Cutting a C₂₂H₁₂ cation with one pentagon, four hexagons and one heptagon into fragments: lower bounds in the extended Hubbard model

The neutral parent is C₂₂H₁₂, with the SMILES C1=CC=C2C3=CC=CC4=C3C3=C(C=C4)C=C4C=CC(=C1)C2=C43. Its 22 carbons, numbered in that order, have one π orbital each, and the 27 bonds are 1–2–…–14, 15–16–17–18–19–20, 21–22, 1–20, 4–21, 5–10, 9–14, 11–22, 12–15, 16–22 and 19–21. The Hamiltonian is H = −t Σ hᵢⱼ + U Σ nᵢ↑nᵢ↓ + V Σ (nᵢ − 1)(nⱼ − 1), where hᵢⱼ = Σσ (c†ᵢσ cⱼσ + h.c.) hops along a bond. Here t = 1, U = 4 and V = 1.5 on the bonds, so energies are in units of t.

We bound E₀, the lowest energy of this finite lattice model with 21 π electrons, using interacting pieces of at most seven atoms.

Bounds are rounded outwards (lower ones down, upper ones up, after a tiny safety margin that can shift even round values). Gaps and percentages come from the printed numbers.

From above, the best determinant found gives −17.763 and a matrix-product state of bond dimension 300 gives E₀ ≤ −20.360, with a hopping energy of −28.2. For a lower bound, put xᵢ = nᵢ − 1 and qᵢ = xᵢ²/2. Since Σxᵢ = −1, the on-site terms equal 4Σqᵢ − 2, and any multiple μ(Σxᵢ + 1) can be subtracted. If H is cut into pieces, E₀ is at least the sum of their lowest eigenvalues, each taken over all electron numbers N and spins S (Anderson's bound).

Start with the bonds. Each term is shared equally among those of the 27 pieces that contain it. Here μ = −3.6, which leaves a constant of 1.6. Like pieces share a row.

piece | how many | N, S | energy ≥
−h₁₂ + 2(q₁ + q₂) + 1.8(x₁ + x₂) + 1.5x₁x₂ | 7 | 1, 1/2 | −1.801
−h₃₄ + 2q₃ + (4/3)q₄ + 1.8x₃ + 1.2x₄ + 1.5x₃x₄ | 10 | 2, 0 | −2.000
−h₄₅ + (4/3)(q₄ + q₅) + 1.2(x₄ + x₅) + 1.5x₄x₅ | 10 | 2, 0 | −2.086

So E₀ ≥ 1.6 − 7×1.801 − 10×2.000 − 10×2.086 = −51.867.

The next table tunes the shares, then adds a free-electron piece that spans the whole graph (its minimum is −Σ|one-electron levels|), and then lets overlapping pieces trade terms Sᵢ·Sⱼ, xᵢxⱼ and longer hops that cancel in the sum. Each entry has its own tuned μ.

pieces | how many | atoms in each | equal | tuned | free piece | trades | gap/hopping energy | seconds
bonds | 27 | 2 | −51.65 | −50.82 | −30.77 | −30.77 | 37% | 7.2
stars (an atom and its neighbours) | 22 | 3–4 | −28.97 | −25.56 | −25.34 | −24.91 | 16% | 12
connected triples | 42 | 3 | −33.38 | −30.60 | −27.30 | −26.71 | 23% | 21
pentagons, hexagons and heptagons | 6 | 5–7 | −26.87 | −26.41 | −24.90 | −24.62 | 15% | 76
bonds with all their neighbours | 27 | 4–6 | −28.80 | −24.63 | −24.46 | −22.94 | 9.1% | 160

For the bonds with all their neighbours, the three steps remove 49%, 2% and 18% of the equal shares' gap. The bonds with all their neighbours end above the pentagons, hexagons and heptagons, although the latter have up to seven atoms.

Here is a whole certificate on the pentagons, hexagons and heptagons, with the shares from the column “tuned” rounded. Here μ = −1, which leaves a constant of −1. A piece's slack is its mean in the trial state less its bound.

piece | copies | N, S | energy ≥ | slack
−(h₁₂ + h₁,₂₀ + h₂₃ + h₃₄ + h₁₉,₂₀) − 0.4(h₄,₂₁ + h₁₉,₂₁) + 4(q₁ + q₂ + q₃ + q₂₀) + 1.8q₄ + 2.2q₁₉ + 1.2q₂₁ + x₁ + x₂ + x₃ + x₂₀ + 0.3x₄ + 0.2x₁₉ − 0.3x₂₁ + 1.5(x₁x₂ + x₁x₂₀ + x₂x₃ + x₃x₄ + x₁₉x₂₀) + 0.7x₄x₂₁ + 0.9x₁₉x₂₁ | 1 | 7, 1/2 | −5.043 | 0.767
−h₄₅ − 0.6(h₄,₂₁ + h₁₀,₁₁) − 0.8h₅,₁₀ − 0.5h₁₁,₂₂ − 0.7h₂₁,₂₂ + 2.2(q₄ + q₂₂) + 2.6q₅ + 1.8q₁₀ + 2.1q₁₁ + 1.5q₂₁ + 0.7x₄ + 0.4x₅ + 0.2x₁₀ + 0.3(x₁₁ + x₂₂) + 0.5x₂₁ + 1.5x₄x₅ + 0.8(x₄x₂₁ + x₁₀x₁₁ + x₂₁x₂₂) + x₅x₁₀ + 1.2x₁₁x₂₂ | 1 | 6, 0 | −4.273 | 1.866
−(h₅₆ + h₆₇ + h₇₈ + h₈₉) − 0.2h₅,₁₀ − 0.3h₉,₁₀ + 1.4q₅ + 4(q₆ + q₇ + q₈) + 1.9q₉ + 0.7q₁₀ + 0.6x₅ + x₆ + x₇ + x₈ + 0.5x₉ + 0.4x₁₀ + 1.5(x₅x₆ + x₆x₇ + x₇x₈ + x₈x₉) + 0.5x₅x₁₀ + 0.7x₉x₁₀ | 1 | 5, 1/2 | −4.259 | 0.679
−0.7h₉,₁₀ − (h₉,₁₄ + h₁₂,₁₃ + h₁₃,₁₄) − 0.4(h₁₀,₁₁ + h₁₁,₁₂) + 2.1q₉ + 1.5q₁₀ + 1.2q₁₁ + 2.2q₁₂ + 4(q₁₃ + q₁₄) + 0.5(x₉ + x₁₁) + 0.4x₁₀ + 0.6x₁₂ + x₁₃ + x₁₄ + 0.8x₉x₁₀ + 1.5(x₉x₁₄ + x₁₂x₁₃ + x₁₃x₁₄) + 0.7x₁₀x₁₁ + 0.9x₁₁x₁₂ | 1 | 6, 0 | −4.300 | 1.007
−0.6(h₁₁,₁₂ + h₁₆,₂₂) − 0.5h₁₁,₂₂ − (h₁₂,₁₅ + h₁₅,₁₆) + 0.7q₁₁ + 1.8q₁₂ + 4q₁₅ + 1.7q₁₆ + 0.4q₂₂ + 0.2x₁₁ + 0.4(x₁₂ + x₁₆) + x₁₅ + 0.1x₂₂ + 0.6x₁₁x₁₂ + 0.3x₁₁x₂₂ + 1.5(x₁₂x₁₅ + x₁₅x₁₆) + 0.5x₁₆x₂₂ | 1 | 5, 1/2 | −3.536 | 0.946
−(h₁₆,₁₇ + h₁₇,₁₈ + h₁₈,₁₉) − 0.4h₁₆,₂₂ − 0.6h₁₉,₂₁ − 0.3h₂₁,₂₂ + 2.3q₁₆ + 4(q₁₇ + q₁₈) + 1.8q₁₉ + 1.3q₂₁ + 1.4q₂₂ + 0.6(x₁₆ + x₂₂) + x₁₇ + x₁₈ + 0.8(x₁₉ + x₂₁) + 1.5(x₁₆x₁₇ + x₁₇x₁₈ + x₁₈x₁₉) + x₁₆x₂₂ + 0.6x₁₉x₂₁ + 0.7x₂₁x₂₂ | 1 | 5, 1/2 | −4.089 | 0.874

So E₀ ≥ −1 − 5.043 − 4.273 − 4.259 − 4.300 − 3.536 − 4.089 = −26.500. The slacks add up to 6.139, which is this certificate's gap up to rounding, and 30% of that lies in the piece on {4, 5, 10, 11, 21, 22}. The best entry in the table of all the cuts gives −22.94 ≤ E₀ ≤ −20.360.